H at 3 bohr from a hard wall, in an electric field of 0.15: bounding the electron's mean position along the axis from both sides by a moment bootstrap

An electron moves at distance r from a nucleus of charge 1 fixed at the origin. An electric field of 0.15 is parallel to z. A hard wall confines it to z ≥ −3. E is the ground-state energy. In atomic units
  H = −∇²/2 + V, with V = 3z/20 − 1/r.
Take it as known from a trial state that E ≤ −0.508779. The trial state's other means are not bounds, however. The task is to bound the electron's mean position along the axis in the exact state, without a basis set.

The configurations are |z| ≤ r with z ≥ −3. The lowest state is unique and has no nodes, so it is a function of r and z. With Δ = ∇²,
  |∇r|² = 1, |∇z|² = 1, ∇r·∇z = z/r, Δr = 2/r, Δz = 0.
The quantity to bound is the mean of O = z. In the trial state, which comes from a large variational calculation, this mean is about −0.287 (computed).

Let ψ be the lowest state, ⟨X⟩ the mean of X with weight |ψ|², and g = ∇ ln ψ. For any function f, ⟨f(H − E)⟩ = 0, which after integrating by parts reads
  ⟨f|g|²/2 + f(V − E) − Δf/4⟩ = 0.
For any vector field Y, integrating by parts gives
  ⟨Y·g + div Y/2⟩ = 0,
where div(h∇v) = ∇h·∇v + hΔv. Here Y and ∇f must stay bounded near the charges, have no jumps, and grow at most like a power, so that no boundary term is left. The bootstrap keeps a few of these identities, forgets that they come from a wave function, and allows any probability distribution of the configuration and of g that satisfies them. The bound is the most extreme mean of any allowed distribution. An identity that this distribution already satisfies can't improve it alone. One that it violates may not either, if other distributions tie with it. To prove a bound, add the identities with multipliers, so that f and Y become sums. Completing the square in g gives
  ⟨f(V − E) − Δf/4 + div Y/2 − |Y|²/(2f)⟩ ≤ 0, provided that f ≥ 0.
As f ≥ 0, this stays true with E raised to −0.508779. Call the function in these brackets U. Then if O + U ≥ C everywhere, ⟨O⟩ ≥ C, and if O − U ≤ C everywhere, ⟨O⟩ ≤ C. “Proved” means that this was verified rigorously for all configurations by Bernstein subdivision. Proved bounds are rounded outwards. Limits are for ε → 0⁺, and a vanishing probability can still add to a mean that is large there. The distributions are rounded, so they meet even the kept identities only to within about 3% of their terms.

Each round scans a list of 26 simple identities (27 for the upper bound) for single additions, taking each f with its matching Y. It also looks for groups, by adding all the identities up to some degree and, if they gain, dropping the least useful in turn. It sets aside additions that gain too little, are numerically doubtful, or would bring more than 6 new identities or 14 in all. Of the rest it keeps the one with the largest estimate of ln(old gap/new gap)/(n + 1), even if another has a better bound. Here n is the number of identities added, and the gap is to the trial state's mean of O. Any other additions shown are picked afterwards, and only if their bounds are worse and don't nearly tie. The tests on the distributions also come afterwards, and play no part in the choice.

First the lower bound. Start with (1) and (2):
  (1) f = 1: ⟨|g|²⟩/2 + 3⟨z⟩/20 − ⟨1/r⟩ − E = 0.
  (2) Y = ∇r: ⟨∇r·g⟩ + ⟨1/r⟩ = 0.
These alone give nothing beyond the range of O itself (computed).

Round 1. Some of the candidate identities:
  (3) f = rz: ⟨rz|g|²⟩/2 − ⟨z/r⟩ − ⟨z⟩ + 3⟨rz²⟩/20 − E⟨rz⟩ = 0.
  (4) Y = rz∇r: ⟨rz∇r·g⟩ + 2⟨z⟩ = 0.
  (5) Y = ∇z: ⟨∇z·g⟩ = 0.
  (6) f = z: ⟨z|g|²⟩/2 + 3⟨z²⟩/20 − ⟨z/r⟩ − E⟨z⟩ = 0.
  (7) Y = z∇r: ⟨z∇r·g⟩ + 3⟨z/r⟩/2 = 0.
  (8) Y = z∇z: ⟨z∇z·g⟩ + 1/2 = 0.
  (9) Y = z²∇r: ⟨z²∇r·g⟩ + 2⟨z²/r⟩ = 0.
  (10) Y = z²∇z: ⟨z²∇z·g⟩ + ⟨z⟩ = 0.
  (11) f = r²: ⟨r²|g|²⟩/2 − 3/2 − ⟨r⟩ + 3⟨r²z⟩/20 − E⟨r²⟩ = 0.
  (12) f = r: ⟨r|g|²⟩/2 − ⟨1/r⟩/2 − 1 + 3⟨rz⟩/20 − E⟨r⟩ = 0.
  (13) Y = r∇r: ⟨r∇r·g⟩ + 3/2 = 0.
Adding identities to those kept so far would give (computed):
  (3) and (4): no gain (meaning under about 1% of what is left to gain)
  (5): no gain
  (6) and (7): no gain
  (3), (7), (8), (9), (10) and (11): ⟨O⟩ ≥ −1.88
  (12) and (13): no gain
Keep (3), (7), (8), (9), (10) and (11). Leaving one of them out would give, for example (computed):
  (3), (7), (8), (9) and (10) alone: no gain
  (7), (8), (9), (10) and (11) alone: ⟨O⟩ ≥ −2.50
With f = 3.8 + 0.08r² + 0.3rz and Y = (4.6 + 2.4z + 0.4z²)∇r + (−2.9z − z²)∇z, ⟨O⟩ ≥ −1.94 is proved.

Round 2. Some of the candidate identities:
  (14) f = z³: ⟨z³|g|²⟩/2 − 3⟨z⟩/2 − ⟨z³/r⟩ + 3⟨z⁴⟩/20 − E⟨z³⟩ = 0.
  (15) Y = z³∇z: ⟨z³∇z·g⟩ + 3⟨z²⟩/2 = 0.
Adding identities to those kept so far would give (computed):
  (13): no gain
  (6), (14) and (15): ⟨O⟩ ≥ −1.00
  (5): ⟨O⟩ ≥ −1.68
Keep (6), (14) and (15). Leaving one of them out would give, for example (computed):
  (6) and (14) alone: ⟨O⟩ ≥ −1.57
  (14) and (15) alone: ⟨O⟩ ≥ −1.70
With f = 4.2 − 4z + 0.04r² + 0.1rz + 0.5z³ and Y = (4.6 − 2z − 0.8z²)∇r + (−1.7z + 0.7z² + 0.4z³)∇z, ⟨O⟩ ≥ −1.03 is proved.

Round 3. Adding identities to those kept so far would give (computed):
  (5): ⟨O⟩ ≥ −0.87
  (12) and (13): ⟨O⟩ ≥ −0.94
Keep (5). With f = 4.45 − 3.5z + 0.01r² − 0.07rz + 0.5z³ and Y = (4.5 − 1.76z − 0.68z²)∇r + (0.7 − 1.62z + 0.5z² + 0.34z³)∇z, ⟨O⟩ ≥ −0.9 is proved.
One more round was tried, but did not end in a better proved bound.

Now the upper bound. Start with (1) and (2).
With f = 6.67 and Y = 6.67∇r, ⟨O⟩ ≤ −0.05 is proved.
The allowed distribution with the largest ⟨O⟩ is about this one (computed), which no wave function has:
  probability 0.941 at r = 1, z = 0 (at 90° to +z), with g = −∇r
  probability 0.059 at r = 1, z = −1 (along −z), with g = −∇r

Round 1. Some of the candidate identities, tested on this distribution with E = −0.508779:
  (5) as above.
    Here the left side is 0.0590.
  (6) as above.
    Here the left side is −0.0295 + 0.0089 + 0.0590 − 0.0300 ≈ 0.0084.
  (7) as above.
    Here the left side is 0.0590 − 0.0885 ≈ −0.0295.
  (8) as above.
    Here the left side is −0.059 + 0.500 ≈ 0.441.
  (12) as above.
    Here the left side is 0.50 − 0.50 − 1.00 − 0.009 + 0.51 ≈ −0.50.
  (13) as above.
    Here the left side is −1.00 + 1.50 ≈ 0.50.
Adding identities to those kept so far would give (computed):
  (5), (6), (7) and (8): ⟨O⟩ ≤ −0.117
  (12) and (13): no gain
  (5): no gain
Keep (5), (6), (7) and (8). Leaving one of them out would give, for example (computed):
  (5), (6) and (8) alone: no gain
  (5), (6) and (7) alone: ⟨O⟩ ≤ −0.063
With f = 5.71 + 1.8z and Y = (5.75 + 1.6z)∇r + (0.63 + 0.3z)∇z, ⟨O⟩ ≤ −0.11 is proved.

Round 2. Some of the candidate identities:
  (16) f = z²: ⟨z²|g|²⟩/2 − 1/2 − ⟨z²/r⟩ + 3⟨z³⟩/20 − E⟨z²⟩ = 0.
Adding identities to those kept so far would give (computed):
  (12) and (13): ⟨O⟩ ≤ −0.123
  (9) and (16): ⟨O⟩ ≤ −0.196
Keep (9) and (16). Leaving one of them out would give, for example (computed):
  (16) alone: no gain
With f = 8.592 + 2.17z + 0.04z² and Y = (8.6 + 2.4z + 0.27z²)∇r + (1.43 + 0.53z)∇z, ⟨O⟩ ≤ −0.192 is proved.

Round 3. Some of the candidate identities:
  (17) f = r²z: ⟨r²z|g|²⟩/2 − 5⟨z⟩/2 − ⟨rz⟩ + 3⟨r²z²⟩/20 − E⟨r²z⟩ = 0.
  (18) Y = r²z∇r: ⟨r²z∇r·g⟩ + 5⟨rz⟩/2 = 0.
  (19) Y = z³∇r: ⟨z³∇r·g⟩ + 5⟨z³/r⟩/2 = 0.
  (20) f = rz²: ⟨rz²|g|²⟩/2 − ⟨r⟩/2 − 3⟨z²/r⟩/2 − ⟨z²⟩ + 3⟨rz³⟩/20 − E⟨rz²⟩ = 0.
  (21) Y = r²∇r: ⟨r²∇r·g⟩ + 2⟨r⟩ = 0.
Adding identities to those kept so far would give (computed):
  (17) and (18): no gain
  (3) and (4): no gain
  (12) and (13): ⟨O⟩ ≤ −0.197
  (11) and (21): ⟨O⟩ ≤ −0.197
  (10), (11), (15), (19) and (20): ⟨O⟩ ≤ −0.260
Keep (10), (11), (15), (19) and (20). Leaving one of them out would give, for example (computed):
  (10), (11), (19) and (20) alone: ⟨O⟩ ≤ −0.227
  (10), (11), (15) and (20) alone: ⟨O⟩ ≤ −0.229
With f = 7.223 + 3.084z + 0.001r² + 0.264z² + 0.008rz² and Y = (7.223 + 3.11z + 0.65z² + 0.066z³)∇r + (1.586 + 1.02z + 0.07z² − 0.045z³)∇z, ⟨O⟩ ≤ −0.259 is proved.
One more round was tried, but did not end in a better proved bound.

Together, −0.9 ≤ ⟨O⟩ ≤ −0.259.